Temple and Schur bounds for Mn₄ as a square

Sites 1, 3 are Mn³⁺ (s = 2); sites 2, 4 are Mn⁴⁺ (s = 3/2). H = Σ J Sᵢ·Sⱼ over 4 bonds (model values, cm⁻¹):
J = 70 on 1–4
J = 60 on 1–2, 2–3
J = 40 on 3–4
Bound E(S), the lowest energy of total spin S, and find the ground state's spin.

Bounds are rounded outwards (lower ones down, upper ones up), and the squared elements w and the terms of Schur's sum are rounded up. Errors and differences come from the printed numbers.

With S(…) summing spins, H is H₀ = 60 S(1,3)·S(2,4) plus V = 10 S₁·S₄ − 20 S₃·S₄. If S(1,3) and S(2,4) have spins a and b, H₀ has Kambe's levels ε = −30 a(a+1) − 30 b(b+1) + 30 S(S+1). Piece by piece,
  10 S₁·S₄ ≥ −10×(3/2)×(2 + 1) = −45
  −20 S₃·S₄ ≥ −20×2×(3/2) = −60
So V ≥ −45 − 60 = −105.

By Weyl, a sector's nth level is at least its nth ε − 105; ρ is this bound for n = 2. Its first Kambe state has ⟨H⟩ = η ≥ E, where each bond of V adds J × projection factors × the dot product of the groups it joins. V's squared elements w to other states follow from 6j symbols, and only nonzero ones are listed. Temple gives E ≥ η − Σw/(ρ − η) if η < ρ. The Schur complement gives E ≥ L if L < ρ and Σ w/(ε − 105 − L) ≤ η − L.

S = 1, 10 multiplets: (a, b) = (4, 3) at ε = −900, (3, 3) at −660, (2, 3) at −480, (3, 2) at −480, …
  η = −900 + 10×(1/2)×(1/2)×(−15) − 20×(1/2)×(1/2)×(−15) = −862.5, and ρ = −765.
  To (3, 3) at −660: w = (10 + 20)²×27/112 < 217
  To (3, 2) at −480: w = (10 + 20)²×27/28 < 867.9
  Temple: E ≥ −862.5 − 1084.9/97.5 ≥ −873.63.
  Schur: L = −867.69 works, as 217/102.69 + 867.9/282.69 ≤ 2.114 + 3.071 = 5.185 ≤ 5.19.

S = 2, 13 multiplets: (a, b) = (4, 3) at ε = −780, (4, 2) at −600, (3, 3) at −540, (2, 3) at −360, …
  η = −780 + 10×(1/2)×(1/2)×(−13) − 20×(1/2)×(1/2)×(−13) = −747.5, and ρ = −705.
  To (4, 2) at −600: w = (10 − 20)²×5/8 = 62.5
  To (3, 3) at −540: w = (10 + 20)²×75/112 < 602.7
  To (3, 2) at −360: w = (10 + 20)²×45/56 < 723.3
  Temple: E ≥ −747.5 − 1388.5/42.5 ≥ −780.18.
  Schur: L = −756.6 works, as 62.5/51.6 + 602.7/111.6 + 723.3/291.6 ≤ 1.212 + 5.401 + 2.481 = 9.094 ≤ 9.1.

S = 0, 4 multiplets: (a, b) = (3, 3) at ε = −720, (2, 2) at −360, (1, 1) at −120, (0, 0) at 0.
  η = −720 + 10×(1/2)×(1/2)×(−12) − 20×(1/2)×(1/2)×(−12) = −690, and ρ = −465.
  To (2, 2) at −360: w = (10 + 20)²×9/5 = 1620
  Temple: E ≥ −690 − 1620/225 ≥ −697.20.
  Schur: L = −696.99 works, as 1620/231.99 ≤ 6.984 ≤ 6.99.

Diagonalization certifies −865.6687 ≤ E(1) ≤ −865.6686. Errors from that upper end, relative to η − E ≈ −862.5 + 865.6686 = 3.1686, with Schur and Ritz keeping the lowest Kambe states exactly:
  Weyl: ≥ −1005 (4397%)
  Temple: ≥ −873.63 (251%)
  1 state: ≥ −867.69 (64%), ≤ −862.5 (100%)
  2 states: ≥ −866.60 (29%), ≤ −863.43 (71%)
  4 states: ≥ −865.6784 (0.31%), ≤ −865.621 (1.5%)
  5 states: ≥ −865.6726 (0.13%), ≤ −865.647 (0.68%)
  8 states: ≥ −865.6687 (<0.01%), ≤ −865.6684 (<0.01%)
Second-order perturbation theory, −862.5 − 217/240 − 867.9/420 ≈ −865.47, is too high by 6.3% of η − E.

For other spins Weyl gives E(3) ≥ −705 from (4, 3), E(4) ≥ −465 from (4, 3), E(5) ≥ −165 from (4, 3), and no less for the rest. So S = 1 is lowest, by between −756.6 + 865.6686 = 109.0686 and −747.5 + 865.6687 = 118.1687 cm⁻¹.